Flux 0 or π in the extended Hubbard model on a chain with triangles and five sites per cell

Spin-½ electrons move on an infinite one-dimensional lattice with sites A, B, C, D and E in each cell. Each cell's bonds, with the far end's cell offset in brackets, are of four types:
  α: A–C, A–D
  β: B–C, C–E, B–D(1), E–D(1)
  γ: B–E
  δ: C–D
Coordination numbers are 2 for A, 3 for B and E, and 4 for C and D.

  H = Σ_bonds [−t T_ij + V n_i n_j] + Σ_sites U d_i,

with T_ij = Σ_σ (c†_iσ c_jσ + h.c.), n_i = n_i↑ + n_i↓ and d_i = n_i↑ n_i↓. Here t = 1, V = 3 and U = 2. In a second model t has the opposite sign on B–E and C–D, in every cell. Which has the lower ground-state energy per site e, at n = 4/5, 1, 6/5, 8/5 and 9/5 electrons per site?

Bounds are rounded outwards (lower ones down, upper ones up). Gaps come from the printed numbers.

Only the product of signs around a ring matters. The mean diagonal element of the k-th power of the matrix −t_ij sums closed walks of k steps. For k = 2 to 5 it is 3.2, −3.6, 20 and −42 in the first model, and 3.2, 3.6, 20 and 42 in the second, so rings of three sites tell them apart.

Lower bounds come from Anderson's argument. In a symmetry-averaged state equivalent terms have equal means, so one cell of H − μ Σ n_i has the same mean as any cluster operator h with the same total coefficient for each type of term. That mean is at least the lowest level of h over all particle numbers, or the sum of these if several clusters share h. The equivalent sites are B ~ E and C ~ D. In the second model the symmetries may change signs of c, so within a type a hopping on a reversed bond counts with a minus sign. The coefficients are optimized on the sites A0 B0 C0 D0 (I) and B0 C0 E0 D1 (II), and then on A0 B0 C0 D0 E0 A1 C1 D1, there with T_ij and S_i·S_j allowed on further pairs (S_i the spin at i), in 4 s a point. Sites are named by position, so B1 is site B of cell 1. Upper bounds are from matrix-product states of bond dimension up to 56. The gap between the two is given relative to the energy that the upper bound gains over uncorrelated sites, filled at random so as to minimize just the on-site terms.

For the first model at n = 6/5, with sites numbered from 1 as listed, the coefficients on four sites, at μ = 16.69, round to
  h on I = −0.99 T_13 − 1.01 T_14 − T_34 + 2 d_1 + 0.02 d_2 − 0.59 d_3 − 1.35 d_4 + 3.18 n_1 n_3 + 2.82 n_1 n_4 + 0.26 n_2 n_3 + 3 n_3 n_4 − 16.69 n_1 − 0.15 n_2 − 5.94 n_3 − 4.84 n_4.
  h on II = −4(T_12 + T_14 + T_23 + T_34)/4 − T_13 + 3.98(d_1 + d_3)/2 + 5.94(d_2 + d_4)/2 + 11.74(n_1 n_2 + n_1 n_4 + n_2 n_3 + n_3 n_4)/4 + 3 n_1 n_3 − 33.23(n_1 + n_3)/2 − 22.6(n_2 + n_4)/2.
With 0, 1, 2, … electrons the lowest levels are about 0.00, −16.88, −31.73, −32.006, −32.006, −32.003, −32.008, −25.13, −18.12 on I; 0.00, −18.20, −33.88, −43.94, −51.535, −51.530, −50.84, −47.64, −42.78 on II. The proved minima give e ≥ [−32.0085 − 51.5354 + 16.69 × 6]/5 ≥ 3.3192. A separate certificate, not shown, has less rounded coefficients, and its own minima over all particle numbers give 3.3205.

For the second, the coefficients on four sites, at μ = 16.12, round to
  h on I = −0.99 T_13 − 1.01 T_14 + T_34 + 2 d_1 + 0.13 d_2 − 0.74 d_3 − 1.44 d_4 + 3.2 n_1 n_3 + 2.8 n_1 n_4 + 0.3 n_2 n_3 + 3 n_3 n_4 − 16.12 n_1 − 0.28 n_2 − 5.88 n_3 − 4.64 n_4.
  h on II = −4(T_12 + T_14 + T_23 + T_34)/4 + T_13 + 3.87(d_1 + d_3)/2 + 6.18(d_2 + d_4)/2 + 11.7(n_1 n_2 + n_1 n_4 + n_2 n_3 + n_3 n_4)/4 + 3 n_1 n_3 − 31.96(n_1 + n_3)/2 − 21.72(n_2 + n_4)/2.
The levels are about 0.00, −16.29, −30.55, −30.87, −30.971, −30.969, −30.968, −23.93, −16.69 on I; 0.00, −16.98, −31.58, −41.77, −49.494, −49.496, −48.84, −44.84, −38.51 on II. The proved minima give e ≥ [−30.9710 − 49.4965 + 16.12 × 6]/5 = 3.2505. A separate certificate with less rounded coefficients gives 3.2510.

The table's other lower bounds, including all those on 8 sites, come from separate certificates that are not shown. Unless stated otherwise, what follows uses the better lower bound in each row.
n | model | lower bound, 4 sites | lower bound, 8 sites | upper bound | uncorrelated sites | gap
4/5 | first | 0.1194 | 0.1630 | 0.1635 | 3.0720 | 0.017%
4/5 | second | 0.3428 | 0.3813 | 0.3820 | 3.0720 | 0.026%
1 | first | 1.4346 | 1.5179 | 1.5182 | 4.8000 | 0.0091%
1 | second | 1.5060 | 1.5912 | 1.5953 | 4.8000 | 0.13%
6/5 | first | 3.3205 | 3.3448 | 3.3450 | 7.3120 | 0.0050%
6/5 | second | 3.2510 | 3.2971 | 3.2977 | 7.3120 | 0.015%
8/5 | first | 10.7105 | 10.7998 | 10.8042 | 13.4880 | 0.16%
8/5 | second | 10.6094 | 10.7188 | 10.7268 | 13.4880 | 0.29%
9/5 | first | 15.7055 | 15.7499 | 15.7544 | 17.1520 | 0.32%
9/5 | second | 15.6521 | 15.7056 | 15.7126 | 17.1520 | 0.49%

The second energy minus the first lies, at
  n = 4/5: between 0.3813 − 0.1635 = 0.2178 and 0.3820 − 0.1630 = 0.219, so the first model is lower.
  n = 1: between 1.5912 − 1.5182 = 0.073 and 1.5953 − 1.5179 = 0.0774, so the first model is lower.
  n = 6/5: between 3.2971 − 3.3450 = −0.0479 and 3.2977 − 3.3448 = −0.0471, so the second model is lower.
  n = 8/5: between 10.7188 − 10.8042 = −0.0854 and 10.7268 − 10.7998 = −0.073, so the second model is lower.
  n = 9/5: between 15.7056 − 15.7544 = −0.0488 and 15.7126 − 15.7499 = −0.0373, so the second model is lower.
The 4-site bounds already decide n = 4/5 and 6/5. By continuity the two energies cross between n = 1 and 6/5.